Excited levels of a power-law potential, bounded by tangent power laws

In the continuum in three dimensions, H = −∇² + V(r) (ħ = 1, mass ½), with V(r) = r. A level (n,ℓ) has n radial nodes and angular momentum ℓ. Bound (0,5), (1,4), (3,1), (2,3), (4,0), (1,5), (3,4), (6,0) and (0,20), with errors relative to each level's kinetic energy.

Bounds are rounded outwards (lower ones down, upper ones up). Errors and gaps come from the printed numbers.

Here V′ = 1 is positive, and V″ = 0. If V is a convex function of h(r), each tangent c + a h lies below V and bounds every level from below, by min–max. Concavity gives upper bounds. Any contact radius t is valid. The tables round the best t, and give the tangent's a and c, the level in the potential a h, and the bound that results. Errors are measured from the middle of the node count's intervals, in the last table.

For h = −1/r, rV″ + 2V′ = 2 is positive, so V is convex in h. Then a = t² and c = 2t. The Coulomb levels give E ≥ c − 0.25a²/N², with N = n + ℓ + 1. This is best where t³V′ = t³ equals 2N².
level | N | t | a | c | level of a h | lower | error
(0,5) | 6 | 4.2 | 17.64 | 8.400 | −2.161 | 6.23 | 12%
(1,4) | 6 | 4.2 | 17.64 | 8.400 | −2.161 | 6.23 | 33%
(3,1) | 5 | 3.7 | 13.69 | 7.400 | −1.874 | 5.52 | 76%
(2,3) | 6 | 4.2 | 17.64 | 8.400 | −2.161 | 6.23 | 51%
(4,0) | 5 | 3.7 | 13.69 | 7.400 | −1.874 | 5.52 | 91%
(1,5) | 7 | 4.6 | 21.16 | 9.200 | −2.284 | 6.91 | 28%
(3,4) | 8 | 5 | 25.00 | 10.000 | −2.441 | 7.55 | 53%
(6,0) | 7 | 4.6 | 21.16 | 9.200 | −2.284 | 6.91 | 93%
(0,20) | 21 | 9.6 | 92.16 | 19.200 | −4.815 | 14.38 | 3.5%

For h = r², rV″ − V′ = −1 is negative, so V is concave in h. Then a = 0.5/t and c = 0.5t. The oscillator gives E ≤ c + M√a, with M = 4n + 2ℓ + 3. This is best where t³V′ = t³ equals 0.5M².
level | M | t | a | c | level of a h | upper | error
(0,5) | 13 | 4.4 | 0.113636 | 2.2000 | 4.3823 | 6.583 | 4.2%
(1,4) | 15 | 4.8 | 0.10417 | 2.400 | 4.841 | 7.25 | 11%
(3,1) | 17 | 5.2 | 0.09615 | 2.600 | 5.271 | 7.88 | 19%
(2,3) | 17 | 5.2 | 0.09615 | 2.600 | 5.271 | 7.88 | 15%
(4,0) | 19 | 5.7 | 0.08772 | 2.850 | 5.627 | 8.48 | 20%
(1,5) | 17 | 5.2 | 0.09615 | 2.600 | 5.271 | 7.88 | 9.5%
(3,4) | 23 | 6.4 | 0.07813 | 3.200 | 6.429 | 9.63 | 15%
(6,0) | 27 | 7.1 | 0.07042 | 3.550 | 7.165 | 10.72 | 20%
(0,20) | 43 | 9.7 | 0.051546 | 4.8500 | 9.7626 | 14.613 | 1.3%

For h = √r, rV″ + V′/2 = 0.5 is positive, so V is convex in h. Then a = 2√t and c = −t. By scaling, E ≥ c + ε a^(4/5), where ε is a node-count bound for −∇² + √r.
level | ε | t | a | c | level of a h | lower | error
(0,5) | 3.4424 | 4.3 | 4.14729 | −4.3000 | 10.7417 | 6.441 | 2.4%
(1,4) | 3.5727 | 4.6 | 4.2895 | −4.600 | 11.453 | 6.85 | 6.4%
(3,1) | 3.6473 | 4.7 | 4.3359 | −4.700 | 11.793 | 7.09 | 13%
(2,3) | 3.7027 | 4.8 | 4.3818 | −4.800 | 12.074 | 7.27 | 9.4%
(4,0) | 3.7933 | 5 | 4.4721 | −5.000 | 12.573 | 7.57 | 14%
(1,5) | 3.7704 | 5 | 4.4721 | −5.000 | 12.497 | 7.49 | 5.7%
(3,4) | 4.1726 | 5.9 | 4.85798 | −5.900 | 14.776 | 8.87 | 9.8%
(6,0) | 4.3646 | 6.4 | 5.0596 | −6.400 | 15.968 | 9.56 | 14%
(0,20) | 5.6053 | 9.7 | 6.22896 | −9.7000 | 24.2176 | 14.517 | 0.72%

For h = r^(3/2), rV″ − V′/2 = −0.5 is negative, so V is concave in h. Then a = 2/(3√t) and c = t/3. By scaling, E ≤ c + ε a^(4/7), where ε is a node-count bound for −∇² + r^(3/2).
level | ε | t | a | c | level of a h | upper | error
(0,5) | 9.7663 | 4.4 | 0.31782 | 1.4667 | 5.0730 | 6.540 | 2.2%
(1,4) | 10.91 | 4.8 | 0.3043 | 1.600 | 5.528 | 7.13 | 5.6%
(3,1) | 11.969 | 5.1 | 0.2952 | 1.7000 | 5.9603 | 7.67 | 11%
(2,3) | 12.052 | 5.1 | 0.2952 | 1.700 | 6.002 | 7.71 | 8.2%
(4,0) | 13.142 | 5.5 | 0.2843 | 1.833 | 6.405 | 8.24 | 11%
(1,5) | 12.172 | 5.2 | 0.2924 | 1.733 | 6.028 | 7.77 | 5.2%
(3,4) | 15.606 | 6.3 | 0.2656 | 2.100 | 7.316 | 9.42 | 8.2%
(6,0) | 17.761 | 6.9 | 0.2538 | 2.300 | 8.113 | 10.42 | 11%
(0,20) | 27.389 | 9.7 | 0.214054 | 3.2333 | 11.3506 | 14.584 | 0.66%

A validated node count gives the true levels. They are shown with the gap between the best bounds above and the uncertified kinetic energy and mean radius:
level | E between | envelope gap | ⟨T⟩ | ⟨r⟩
(0,5) | 6.4930 and 6.4931 | 4.6% | 2.16 | 4.33
(1,4) | 6.999 and 7.000 | 12% | 2.33 | 4.67
(3,1) | 7.4056 and 7.4057 | 23% | 2.47 | 4.94
(2,3) | 7.5046 and 7.5047 | 18% | 2.50 | 5.00
(4,0) | 7.944 and 7.945 | 25% | 2.65 | 5.30
(1,5) | 7.636 and 7.637 | 11% | 2.55 | 5.09
(3,4) | 9.168 and 9.169 | 18% | 3.06 | 6.11
(6,0) | 10.040 and 10.041 | 26% | 3.35 | 6.69
(0,20) | 14.5521 and 14.5522 | 1.4% | 4.85 | 9.70

Of the eight steps between these levels in order of energy, the envelopes prove (0,5) < (1,4), (4,0) < (3,4), (3,4) < (6,0) and (6,0) < (0,20). Convexity in −1/r itself (Baumgartner–Grosse–Martin) puts (1,4) above (0,5), (2,3) above (1,4) and (4,0) above (3,1), in fact by 0.51, 0.51 and 0.54. Concavity in r² puts (3,1) below (2,3) and (2,3) below (1,5), in fact by 0.099 and 0.13.